The Hartree–Fock weight in triplet SiCO, from energy moments

SiCO is linear, in the order Si–C–O along z. It has Si–C = 1.82 Å and C–O = 1.16 Å. Ĥ is the Coulomb Hamiltonian of 8 electrons (20 more are frozen) in 9 orbitals: 2π⁴ 9σ² 3π² of Hartree–Fock (ROHF) in cc-pVDZ, and the 4 virtual combinations closest to the STO-3G space. Its rounded integrals define a finite-basis problem, not the continuum one. Energies are in mEh, with totals counted from E(ROHF) = −401.606 Eh. The spin-averaged Fock levels are 2π −636 (70% on O), 9σ −431 (86% on Si), 3π −145 (72% on Si), 4π 237 (53% on C), 10σ 369 (68% on Si) and 11σ 958 (56% on C). Percentages are uncertified weights of orbitals on atoms and, below, of vectors in excitations i → a of the ROHF determinant (only the largest are listed).

ψ is the lowest of 1902 ³A₂ states (in C₂v), with energy E₀. Bound w = |⟨Φ|ψ⟩|², for the ROHF determinant Φ, from its Lanczos coefficients a_k (diagonal) and b_k, which encode its energy moments, and a sharp floor under the second level. Bounds are rounded outwards. Widths are taken from the printed bounds; other table entries, intermediate steps and diagnostics use unrounded values.

As exceptions, (V/D)², the share of the variance and the share of the slack come from the printed numbers.

The second ³A₂ level (91% 3π → 4π), rounded down, is β = 139. A verified Cholesky factorization of Ĥ − β plus a rank-one term proves that only ψ lies below it (this step needs the whole matrix, and is not timed below). So w is Φ's whole weight below 139. These are the heaviest excitations in ψ, each with the norm V and mean energy D of its part of ĤΦ, and the first-order weight (V/D)² (all uncertified):
excitation | coupling V | energy D | (V/D)² | weight in ψ
2π² → 4π² | 214 | 1566 | 0.019 | 0.021
2π² → 3π 4π | 126 | 1349 | 0.0087 | 0.012
3π² → 4π² | 61 | 611 | 0.010 | 0.0071
9σ 3π → 4π 10σ | 81 | 920 | 0.0078 | 0.0058
2π → 4π | 37 | 656 | 0.0032 | 0.0047

Their V² make up 79% of the variance, b₁² = 304.41². With a₁ = 0, Cantelli's inequality gives w ≥ 139²/(139² + 304.41²) ≈ 0.172. Next, a₂ = 1451.61, so the Ritz values are 725.805 ∓ √(725.805² + 304.41²) = −61.25 and 1512.86. As E₀ is below the first, averaging (Ĥ − 1512.86)² in Φ gives w ≤ (304.41² + 1512.86²)/1574.11² ≈ 0.962 (Gauss). For the other side, the pivots of the Lanczos matrix minus β start from d₁ = −139, with d₂ = 1451.61 − 139 + 304.41²/139 = 1979.3. Closing the chain with a* = β + b₂²/d₂ = 139 + 741.20²/1979.3 = 416.6 makes β an eigenvalue, with the levels −147.9, 139 and 1877.1 (Gauss–Radau) and the lowest eigenvector (1, −0.4860, 0.6381). No spectrum with these moments has less weight below β (Chebyshev–Markov–Stieltjes), so w ≥ 1/(1 + 0.4860² + 0.6381²) ≈ 0.608.

Repeating this for 10 steps (31 ms to find a_k and b_k), the lowest levels also enclose E₀ (Lehmann, Ritz). The last column uses the uncertified w = 0.92944:
k | a_k | b_k | d_k | a* | E₀ ≥ | E₀ ≤ | w ≥ | w ≤ | width/(1 − w)
1 | 0 | 304 | −139 | −528 | −666.7 | 0 | 0.172 | 1 | 12
2 | 1452 | 741 | 1979 | 417 | −148.0 | −61.2 | 0.608 | 0.962 | 5.0
3 | 2499 | 1153 | 2082 | 778 | −90.6 | −70.8 | 0.827 | 0.945 | 1.7
4 | 2597 | 1292 | 1819 | 1057 | −79.9 | −73.5 | 0.890 | 0.938 | 0.68
5 | 3371 | 1601 | 2315 | 1246 | −76.6 | −74.3 | 0.915 | 0.934 | 0.27
6 | 2961 | 1363 | 1715 | 1222 | −75.59 | −74.72 | 0.9236 | 0.9319 | 0.12
7 | 3106 | 1295 | 1883 | 1030 | −75.18 | −74.88 | 0.9276 | 0.9310 | 0.048
8 | 2300 | 1388 | 1271 | 1655 | −75.10 | −74.94 | 0.9286 | 0.9304 | 0.026
9 | 2940 | 1393 | 1285 | 1649 | −75.059 | −74.990 | 0.92899 | 0.92995 | 0.014
10 | 3050 | 1366 | 1402 | 1470 | −75.044 | −75.012 | 0.92920 | 0.92969 | 0.0069

At k = 3, 87% of the slack is in the lower bound, whose spectrum puts 0.13 at 139. The true second level has no weight, and the heaviest excited levels have 0.0060 at 477 (24% 3π² → 4π²), 0.0092 at 639 (50% 2π → 4π) and 0.0054 at 1190 (19% 2π² → 4π²), uncertified. Lowering β to 32 or −32 would leave w ≥ 0.616 or 0.192. Knowing E₀ = −75.03 would give Eckart's w ≥ 139/214.03 ≈ 0.649, and Gordon's w ≤ 1/(1 + (75.03/304.41)²) ≈ 0.943, and then [0.883, 0.935] at k = 2, [0.917, 0.932] at k = 3 and [0.9255, 0.9306] at k = 4.

Varying C–O, with new orbitals each time:
C–O | b₁ | a₂ | b₂ | β | w ≥ (Cantelli) | w at k = 2 | w later | heaviest excitation
1.00 Å | 319 | 1736 | 743 | 219 | 0.320 | [0.774, 0.970] | [0.9490, 0.9524] at k = 6 | 2.1% 2π² → 4π²
1.16 Å | 304 | 1452 | 741 | 139 | 0.172 | [0.608, 0.962] | [0.9276, 0.9310] at k = 7 | 2.1% 2π² → 4π²
1.40 Å | 282 | 1215 | 746 | 45 | 0.024 | [0.273, 0.954] | [0.8777, 0.8814] at k = 11 | 2.2% 2π² → 3π 4π
1.60 Å | 270 | 1172 | 736 | −20 | none | [0.036, 0.955] | [0.7685, 0.7735] at k = 17 | 7.4% 2π → 3π
1.90 Å | 215 | 1039 | 511 | −79 | none | [0, 0.962] | [0.247, 0.319] at k = 20 | 30% 2π → 3π

So w falls at each step from 1.00 Å to 1.90 Å.